SU(4) electrons at fillings 1/5, 9/10 and 5/3 of bilayer graphene's N = 2 Landau level, above a metal gate

Electrons with four degenerate flavours on the infinite plane are confined to bilayer graphene's N = 2 Landau level, with ν particles per flux quantum. Lengths are in magnetic lengths ℓ, and energies in e²/ℓ. A metal plane at distance 1.5 gives each charge an opposite image. The pair potential is v(r) = 1/r − 1/√(r² + 9), with transform v̂(k) = 2π(1 − exp(−3k))/k. The level's form factor is F = 1 − (1/2)x + (1/16)x², with x = k². We bound ε, the least interaction energy per particle less the uniform mean field, over all flavour states, in this projected model.

Bounds are rounded outwards: lower ones and their terms down, and upper ones (the trial states' energies) up. Gaps and percentages come from the printed numbers.

The guiding centres Rⱼ have a structure factor s = ⟨|Σⱼ exp(ik·Rⱼ)|²⟩/N ≥ 0, averaged over angles and without the mean density's peak. Write x = k² and [f] = ∫s f exp(−x/2) dx. A particle has on average aₘ = 2ν − 2(−1)ᵐ + [Lₘ] ≥ 0 partners of relative angular momentum m, with Laguerre's Lₘ(x). Swapping a pair's flavours gives −(−1)ᵐ, so the SU(4) generators' structure factor, also nonnegative, has moments [Lₘ]′ = 15/2 − (5/4)aₘ for even m and −15/2 + (3/4)aₘ for odd m. With U = (1 − (1/2)x + (1/16)x²)² v̂/(4π), ε = ε₀ + [U]/2, where ε₀ = −½∫U exp(−x/2) dx = −0.24027, rounded down. Since s ≥ 0, any W ≤ U has [W] ≤ [U], and any Y ≥ 0 has [Y] ≥ 0. A certificate is a W whose moment the constraints bound from below. Interval arithmetic proves each inequality for all x > 0.

ν = 1/5.
W = 0.19827L₀ + 0.1142425L₁ + 0.069315L₂ + 0.0207325L₃ + 0.0210375L₄ + 0.0041625L₅ = 0.42776 − 0.4200325x + 0.2993625x²/2 − 0.1465075x³/6 + 0.04185x⁴/24 − 0.0041625x⁵/120 ≤ U
Y = 0.00004L₀ − 0.00001L₁ + 0.00002L₂ − 0.00001L₃ + 0.00001L₄ − 0.00001L₅ = 0.00004 + 0.00001x − 0.00005x²/2 + 0.00007x³/6 − 0.00004x⁴/24 + 0.00001x⁵/120 ≥ 0

x | 0.5 | 1 | 1.5 | 2.5 | 4 | 5.7 | 9.5 | 13.8
U | 0.3648 | 0.1503 | 0.0607 | 0.0062 | 0 | 0.0068 | 0.5798 | 4.849
W | 0.2522 | 0.1347 | 0.0606 | −0.0036 | −0.0093 | 0.0067 | 0.5298 | 4.845
Y | 0.00004 | 0.00004 | 0.00003 | 0.00003 | 0.0001 | 0.0002 | 0.0008 | 0.0073

So [W] − [Y]′ = 0.29822 − 0.85552ν + 0.19832a₀ + 0.11425a₁ + 0.06934a₂ + 0.02074a₃ + 0.02105a₄ + 0.00417a₅, and ε ≥ −0.24027 + 0.06355 = −0.17672.

ν = 9/10. No short certificate was found that gains much.

ν = 5/3. No short certificate was found that gains much.

Upper bounds come from Hartree–Fock states with full flavours and one partly filled. Uniform occupation f of a flavour gives its particles fε₀. One crystal that converged poorly, and two with nearly the same aₘ as others, are left out.

State | ν = 1/5 | ν = 9/10 | ν = 5/3
uniform occupation | −0.0480 | −0.2162 | −0.2082
stripes | −0.1322 (period 5) | −0.2232 (period 6.1) | −0.2252 (period 4.4)
triangular Wigner crystal | −0.1596 | −0.2252 (of holes) | −0.2291 (of holes)
triangular crystal of 2-particle bubbles | −0.0883 | – | −0.2233 (of holes)
triangular crystal of 3-particle bubbles | – | – | −0.2157 (of holes)

Optimized lower bounds follow, first from the pair constraints up to a given m, and last with one group of them left out.

Constraints | ν = 1/5 | ν = 9/10 | ν = 5/3 | Time
s ≥ 0 alone | −0.2403 | −0.2403 | −0.2403 | –
m ≤ 1 | −0.2354 | −0.2403 | −0.2403 | 0.03 s
m ≤ 3 | −0.2036 | −0.2403 | −0.2403 | 0.05 s
m ≤ 5 | −0.1763 | −0.2403 | −0.2403 | 0.05 s
m ≤ 7 | −0.1743 | −0.2403 | −0.2403 | 0.07 s
m ≤ 11 | −0.1743 | −0.2402 | −0.2403 | 0.1 s
m ≤ 15 | −0.1741 | −0.2402 | −0.2403 | 0.2 s
m ≤ 19 | −0.1740 | −0.2402 | −0.2403 | 0.2 s
m ≤ 18 without aₘ ≥ 0 | −0.2403 | −0.2403 | −0.2403 | –
m ≤ 19 without the flavour channel | −0.1740 | −0.2402 | −0.2403 | –

With gaps relative to the best trial energy:
At ν = 1/5, −0.1740 ≤ ε ≤ −0.1596 (9.0%); at maximal polarization, the pair constraints of the one partly filled flavour give ε ≥ −0.1738.
At ν = 9/10, −0.2402 ≤ ε ≤ −0.2252 (6.7%); at maximal polarization, the pair constraints of the one partly filled flavour give ε ≥ −0.2256.
At ν = 5/3, −0.2403 ≤ ε ≤ −0.2291 (4.9%); at maximal polarization, the pair constraints of the one partly filled flavour give ε ≥ −0.2348.